Onsager's bound for Th⁴⁺

In atomic units and in the continuum, 86 electrons around a fixed charge 90 have H = Σ (pᵢ²/2 − 90/rᵢ) + Σ 1/rᵢⱼ, with 3655 pairs. Bound the lowest energy E.

Final and intermediate bounds are rounded outwards (lower ones down, upper ones up), with their coefficients rounded in the safe direction. Gaps and percentages come from the printed numbers.

1. Bare shells. The repulsion is positive and can be dropped. The levels −4050/n², with 2n² places each, fill as 2, 8, 18, 32, 26, so E ≥ −4050·(2 + 8/4 + 18/9 + 32/16 + 26/25) ≥ −36620.

2. Screened shells. Let v = δ/(e^(δr) − 1). Lowering the centrifugal 1/r² to v² + δv makes −90v solvable (Eckart), with levels −(90/n − nδ/2)²/2 for all ℓ < n. Once n²δ ≥ 180 a level counts as 0, which is higher. Their filled sum is at least
S = −(90 − δ/2)² − 4(45 − δ)² − 9(30 − 3δ/2)² − 16(45/2 − 2δ)² = −32400 + 2700δ − 177δ²/2, if δ ≥ 7.2, which unbinds n = 5 and leaves 26 of the 86 at zero energy.
A cloud with potential Q(1/r − v) turns p²/2 − 90/r into Q/90 of the screened operator plus 1 − Q/90 of the bare one, and each is filled separately.

3. One kernel for everything. The kernel w = 1/r − v has a positive Fourier transform (Mathieu's inequality), and w(0) = δ/2. So the w-energy of 86 unit charges and a central −Q, self-energies included, isn't negative: Σ 1/rᵢⱼ ≥ QΣ w(rᵢ) − (86 + Q²)δ/4. Here and below, the rows show the best Q from a scan of integers, and a few others.
Q = 43: E ≥ (43/90)S − (47/90)·36620 − (86/4 + 1849/4)δ ≥ −34610 + 806.2δ − 42.29δ², at least −30770 for δ = 9.5.
Q = 57: E ≥ (19/30)S − (11/30)·36620 − (86/4 + 3249/4)δ ≥ −33950 + 876.2δ − 56.05δ², at least −30530 for δ = 7.8.
Q = 86: E ≥ (43/45)S − (2/45)·36620 − (86/4 + 7396/4)δ ≥ −32590 + 709.5δ − 84.57δ², at least −31870 for δ = 7.2.

4. Onsager's inequality. The kernel (1 − e^(−μr))/r < 1/r is positive definite, and completing its square about a potential u(r)/r with u(0) = 0 gives Σ 1/rᵢⱼ ≥ Σ u(rᵢ)/rᵢ − ½∫(u′² + u″²/μ²)dr − 43μ. For u = Q(1 − rv) the integral term is Q²(δ + δ³/(5μ²))(15 − π²)/36, and (15 − π²)/36 < 1/7. The best μ/δ is near (2Q²/1505)^(1/3).
Q = 43, μ = 1.3δ: E ≥ (43/90)S − (47/90)·36620 − (1849/7 + 1849/(35·1.3²) + 86·1.3/2)δ ≥ −34610 + 938.6δ − 42.29δ², at least −29410 for δ = 11.
Q = 64, μ = 1.8δ: E ≥ (32/45)S − (13/45)·36620 − (4096/7 + 4096/(35·1.8²) + 86·1.8/2)δ ≥ −33620 + 1221δ − 62.94δ², at least −27700 for δ = 9.7.
Q = 86, μ = 2.1δ: E ≥ (43/45)S − (2/45)·36620 − (7396/7 + 7396/(35·2.1²) + 86·2.1/2)δ ≥ −32590 + 1385δ − 84.57δ², at least −26920 for δ = 8.2.
Q = 90, μ = 2.2δ: E ≥ S − (8100/7 + 8100/(35·2.2²) + 86·2.2/2)δ ≥ −32400 + 1400δ − 88.5δ², at least −26870 for δ = 7.9.

5. A trial state. For this bound, take the filling 1s² 2p⁶ 2s² 3d¹⁰ 3s² 3p⁶ 4f¹⁴ 4s² 4p⁶ 4d¹⁰ 5g¹⁸ 5s² 5p⁶, which needn't be the atom's own. Average over determinants and drop exchange. By Newton's theorem each pair repels by at most ⟨1/r⟩ of its later member, so each subshell sees a point charge Z* and can be hydrogenic. Within a nodeless one there is a further factor 1 − C(4n, 2n)/16ⁿ, at most 5/8 for 1s, 0.73 for 2p, 0.78 for 3d, 0.81 for 4f and 0.83 for 5g. Some combination of hydrogenic 2p, 3p, 4p and 5p is orthogonal to the 2p, 3p and 4p already chosen, and serves as 5p with energy at most −Z*²/50; likewise for 2s, 3s, 3p, 4s, 4p, 4d and 5s.
1s²: Z* = 90 − 5/16 = 89.6875, energy −2·89.6875²/2 ≤ −8043
2p⁶: Z* = 90 − 2 − 2.5·0.73 = 86.175, energy −6·86.175²/8 ≤ −5569
2s²: Z* = 90 − 8 − 0.5 = 81.5, energy −2·81.5²/8 ≤ −1660
3d¹⁰: Z* = 90 − 10 − 4.5·0.78 = 76.49, energy −10·76.49²/18 ≤ −3250
3s²: Z* = 90 − 20 − 0.5 = 69.5, energy −2·69.5²/18 ≤ −536
3p⁶: Z* = 90 − 22 − 2.5 = 65.5, energy −6·65.5²/18 ≤ −1430
4f¹⁴: Z* = 90 − 28 − 6.5·0.81 = 56.735, energy −14·56.735²/32 ≤ −1408
4s²: Z* = 90 − 42 − 0.5 = 47.5, energy −2·47.5²/32 ≤ −141
4p⁶: Z* = 90 − 44 − 2.5 = 43.5, energy −6·43.5²/32 ≤ −354
4d¹⁰: Z* = 90 − 50 − 4.5 = 35.5, energy −10·35.5²/32 ≤ −393
5g¹⁸: Z* = 90 − 60 − 8.5·0.83 = 22.945, energy −18·22.945²/50 ≤ −189
5s²: Z* = 90 − 78 − 0.5 = 11.5, energy −2·11.5²/50 ≤ −5.2
5p⁶: Z* = 90 − 80 − 2.5 = 7.5, energy −6·7.5²/50 ≤ −6.7
The sum is −22984.9, and rounding up, E ≤ −22980.

Result: −26870 ≤ E ≤ −22980. Relative to the trial state's total binding, 22980, the gaps are 59.4% (no repulsion), 32.9% (Onsager, one kernel) and 16.9% (Onsager). Screening with Q = 90 closes 71.5% of the first gap.

Uncertified slack: at Q = 90 and δ = 7.9 the true one-particle levels are 1s² −3702, 2s² −688, 2p⁶ −683, 3s² −165, 3p⁶ −160, 3d¹⁰ −150, 4s² −22, 4p⁶ −19, 4d¹⁰ −11, with 40 left near zero. They sum to about −15936, against S ≈ −16593, so step 2 loses 657. A numerical mean field with exchange gives −24358, which is 1378 below the trial bound. That leaves 1855 of the gap 3890 to Onsager's step and that estimate's own error.

Second case. Onsager's bound for Hs²²⁺. 86 electrons around a fixed charge 108 have H = Σ (pᵢ²/2 − 108/rᵢ) + Σ 1/rᵢⱼ, with 3655 pairs.

1. Bare shells. The levels −5832/n², with 2n² places each, fill as 2, 8, 18, 32, 26, so E ≥ −5832·(2 + 8/4 + 18/9 + 32/16 + 26/25) ≥ −52730.

2. Screened shells. Their filled sum is at least
S = −(108 − δ/2)² − 4(54 − δ)² − 9(36 − 3δ/2)² − 16(27 − 2δ)² = −46656 + 3240δ − 177δ²/2, if δ ≥ 8.64, which unbinds n = 5 and leaves 26 of the 86 at zero energy.

3. Onsager's inequality. The kernel (1 − e^(−μr))/r < 1/r is positive definite, and completing its square about a potential u(r)/r with u(0) = 0 gives Σ 1/rᵢⱼ ≥ Σ u(rᵢ)/rᵢ − ½∫(u′² + u″²/μ²)dr − 43μ. The best μ/δ is near (2Q²/1505)^(1/3).
Q = 43, μ = 1.3δ: E ≥ (43/108)S − (65/108)·52730 − (1849/7 + 1849/(35·1.3²) + 86·1.3/2)δ ≥ −50320 + 938.6δ − 35.24δ², at least −44080 for δ = 13.
Q = 64, μ = 1.8δ: E ≥ (16/27)S − (11/27)·52730 − (4096/7 + 4096/(35·1.8²) + 86·1.8/2)δ ≥ −49140 + 1221δ − 52.45δ², at least −42050 for δ = 12.
Q = 86, μ = 2.1δ: E ≥ (43/54)S − (11/54)·52730 − (7396/7 + 7396/(35·2.1²) + 86·2.1/2)δ ≥ −47900 + 1385δ − 70.48δ², at least −41100 for δ = 9.8.
Q = 98, μ = 2.3δ: E ≥ (49/54)S − (5/54)·52730 − (9604/7 + 9604/(35·2.3²) + 86·2.3/2)δ ≥ −47220 + 1417δ − 80.31δ², at least −40970 for δ = 8.8.

4. A trial state.
1s²: Z* = 108 − 5/16 = 107.6875, energy −2·107.6875²/2 ≤ −11596
2p⁶: Z* = 108 − 2 − 2.5·0.73 = 104.175, energy −6·104.175²/8 ≤ −8139
2s²: Z* = 108 − 8 − 0.5 = 99.5, energy −2·99.5²/8 ≤ −2475
3d¹⁰: Z* = 108 − 10 − 4.5·0.78 = 94.49, energy −10·94.49²/18 ≤ −4960
3s²: Z* = 108 − 20 − 0.5 = 87.5, energy −2·87.5²/18 ≤ −850
3p⁶: Z* = 108 − 22 − 2.5 = 83.5, energy −6·83.5²/18 ≤ −2324
4f¹⁴: Z* = 108 − 28 − 6.5·0.81 = 74.735, energy −14·74.735²/32 ≤ −2443
4s²: Z* = 108 − 42 − 0.5 = 65.5, energy −2·65.5²/32 ≤ −268
4p⁶: Z* = 108 − 44 − 2.5 = 61.5, energy −6·61.5²/32 ≤ −709
4d¹⁰: Z* = 108 − 50 − 4.5 = 53.5, energy −10·53.5²/32 ≤ −894
5g¹⁸: Z* = 108 − 60 − 8.5·0.83 = 40.945, energy −18·40.945²/50 ≤ −603
5s²: Z* = 108 − 78 − 0.5 = 29.5, energy −2·29.5²/50 ≤ −34
5p⁶: Z* = 108 − 80 − 2.5 = 25.5, energy −6·25.5²/50 ≤ −78
The sum is −35373, and rounding up, E ≤ −35370.

Result: −40970 ≤ E ≤ −35370. Relative to the trial state's total binding, 35370, the gaps are 49.1% (no repulsion) and 15.8% (Onsager). Screening with Q = 98 closes 67.7% of the first gap.

Uncertified slack: at Q = 98 and δ = 8.8 the true one-particle levels are 1s² −5410, 2s² −1062, 2p⁶ −1056, 3s² −296, 3p⁶ −290, 3d¹⁰ −279, 4s² −72, 4p⁶ −68, 4d¹⁰ −58, 4f¹⁴ −43, 5s² −14, 5p⁶ −12, 5d¹⁰ −7.4, 6s² −5.4, 6p⁶ −4.8. They sum to about −26350, against (49/54)S − (5/54)·52730 ≈ −27565, so step 2 loses 1215. A numerical mean field with exchange gives −37385, which is 2015 below the trial bound. That leaves 2370 of the gap 5600 to Onsager's step and that estimate's own error.